Two qubits with Heisenberg exchange, and one mode with anisotropic coupling

With Pauli matrices X, Y, Z and an untruncated oscillator a, in units of a's quantum,
H = 0.25Z₁ + 0.5Z₂ + 0.25(X₁X₂ + Y₁Y₂ + Z₁Z₂) + a†a + [(0.5(X₁ − X₂) − 0.25i(Y₁ − Y₂))a† + h.c.].
Bound the ground energy E from below, by sums of squares and by constraints on the ground state's moments.

Bounds are rounded outwards (lower ones down, upper ones up). Gaps and percentages come from the printed numbers, unless stated otherwise.

H is real and commutes with Z₁Z₂(−1)^(a†a). A Ritz state with up to 10 quanta gives E ≤ −1.5397958, which is S ≈ 0.731 below the uncoupled level at −0.809. Dropping the square A†A with A = 0.5(X₁ − X₂) − 0.25i(Y₁ − Y₂) + a leaves −0.625 + 0.25Z₂ + 0.75X₁X₂ + 0.375Y₁Y₂ + 0.25Z₁Z₂, so E ≥ −2.0275, a gap of 0.67 S.

Any other squares A†A may be dropped too, if what remains acts on the qubits alone. Letting A combine a, a† and qubit operators of the same symmetry gives −1.6740, closing 72% of that gap. Further terms in A, the best pair first, with the runners-up in brackets:
Z₁Z₂a and Z₁Z₂a†: −1.5664, 95% closed (in their place, the pair with Y₁Y₂a would reach about −1.5823 and that with Z₁a −1.5997).

Pruned and rounded, such a certificate is H = R + Σ Qᵢⱼvᵢ†vⱼ, with Q positive semidefinite and given by its lower triangle:
v = (X₁, X₂, iY₂, X₁Z₂, iZ₁Y₂, a, a†, Z₁Z₂a, Z₁Z₂a†),
Q = [0.339; −0.186, 0.298; 0.127, −0.134, 0.283; 0.06, 0.005, 0.246, 0.282; 0.19, −0.086, 0.068, 0.04, 0.11; 0.459, −0.368, 0.223, 0.073, 0.248, 0.695; 0.041, −0.082, −0.027, −0.073, 0.017, 0.088, 0.043; −0.036, −0.153, −0.054, −0.149, −0.037, 0.047, 0.077, 0.204; −0.036, 0.078, 0.054, 0.101, −0.013, −0.077, −0.047, −0.088, 0.058].
Expanding reproduces H's terms with oscillators, for example:
X₁a: 0.459 + 0.041 = 0.5
iY₁a: 0.149 + 0.101 = 0.25
X₂a: −0.368 − 0.082 − 0.037 − 0.013 = −0.5
iY₂a: −0.223 − 0.027 = −0.25
a†a: 0.695 + 0.043 + 0.204 + 0.058 = 1
X₁Z₂a: 0.073 − 0.073 = 0
iY₁Z₂a: 0.036 − 0.036 = 0
Z₁X₂a: −0.054 + 0.054 = 0
iZ₁Y₂a: 0.153 + 0.078 − 0.248 + 0.017 = 0
a²: 0.088 − 0.088 = 0
What remains is R = −1.413 + 0.114Z₁ + 0.112Z₂ + 0.13(X₁X₂ − Y₁Y₂) + 0.172Z₁Z₂, whose lowest eigenvalue gives E ≥ −1.587. This short version closes 90% of the first gap.

Allowing every A that is linear in the oscillator is the same as minimizing ⟨H⟩ over moments of degree 2 with all ⟨A†A⟩ ≥ 0, and gives −1.5649. An eigenstate also has ⟨[H, O]⟩ = 0, which that optimum violates. Of the most violated cases, these four gain most, with shares from unrounded bounds:
[H, X₁a] = −0.5 − 0.25Z₁ + 0.5X₁X₂ − 0.25iX₁Y₂ − X₁a + 0.5iY₁a + 0.5i(Y₁Z₂a − Z₁Y₂a) + 0.5(Z₁a² − Z₁a†a) has the mean 0.12. Imposed alone, it closes 36% of what is left.
[H, X₁Z₂a] = −0.5Z₂ − 0.25(X₁X₂ + Z₁Z₂) + 0.5iX₁Y₂ + 0.5i(Y₁a − Y₂a) − X₁Z₂a + 0.5iY₁Z₂a + 0.5(X₁X₂a² − X₁X₂a†a + Z₁Z₂a² − Z₁Z₂a†a) + i(X₁Y₂a² + X₁Y₂a†a) has the mean −0.094. Imposed alone, it closes 24% of what is left.
[H, X₂a] = 0.5 + 0.25Z₂ − 0.5X₁X₂ + 0.25iY₁X₂ − X₂a + iY₂a − 0.5i(Y₁Z₂a − Z₁Y₂a) − 0.5(Z₂a² − Z₂a†a) has the mean −0.071. Imposed alone, it closes 15% of what is left.
[H, iY₁a] = −0.25 − 0.5Z₁ + 0.5iY₁X₂ + 0.25Y₁Y₂ + 0.5X₁a − iY₁a + 0.5(X₁Z₂a − Z₁X₂a) − Z₁a² − Z₁a†a has the mean −0.094. Imposed alone, it closes 3.5% of what is left.
A ground state has ⟨O†[H, O]⟩ ≥ 0 as well, since O cannot lower its energy. One case limits the fourth moment:
O = a²: ⟨X₁a†²a − X₂a†²a − 0.5i(Y₁a†²a − Y₂a†²a) + 2a†²a²⟩ ≤ 0.

In the table O runs over the products whose commutator fits the degree, and ⟨Oᵢ†[H, Oⱼ]⟩ is a positive matrix.
constraints | moments | lower bound | gap/S | time
degree 2: squares | 27 | −1.5649 | 0.034 | 10 ms
and [H, O] | 27 | −1.5485 | 0.012 | 20 ms
and O†[H, O] | 27 | −1.5447 | 0.0067 | 40 ms
degree 4: squares alone | 65 | −1.5649 | 0.034 | 50 ms
and O†[H, O] for O = a² | 65 | −1.5413 | 0.0021 | 30 ms
and [H, O] | 65 | −1.54017 | 5.1e-4 | 30 ms
and O†[H, O] | 65 | −1.5398024* | 9.0e-6 | 0.1 s
*Proved, but the solver was too inaccurate to tell whether these constraints give more.
Squares of degree 4 alone gain nothing, as their quartic terms cannot cancel. The solver's residuals are bounded with the ground state's ‖aᵏψ‖ ≤ 1.5ᵏ, which follows from taking those powers for O. Maximizing ⟨H⟩ under the last row's constraints gives E ≤ −1.5397879 with no trial state.

With ⟨H⟩ held below the Ritz bound, the sixth row encloses these moments of the equal mixture of ground states:
moment | first row's optimum (uncertified) | proved
⟨Z₁⟩ | −0.039 | [−0.026, −0.024]
⟨Z₂⟩ | −0.357 | [−0.3810, −0.3801]
⟨X₁X₂⟩ | −0.907 | [−0.897, −0.895]
⟨Y₁Y₂⟩ | −0.461 | [−0.463, −0.460]
⟨Z₁Z₂⟩ | −0.404 | [−0.407, −0.403]
⟨X₁a⟩ | −0.787 | [−0.721, −0.718]
⟨iY₁a⟩ | −0.118 | [−0.134, −0.132]
⟨X₂a⟩ | 0.721 | [0.660, 0.664]
⟨iY₂a⟩ | 0.064 | [0.0475, 0.0484]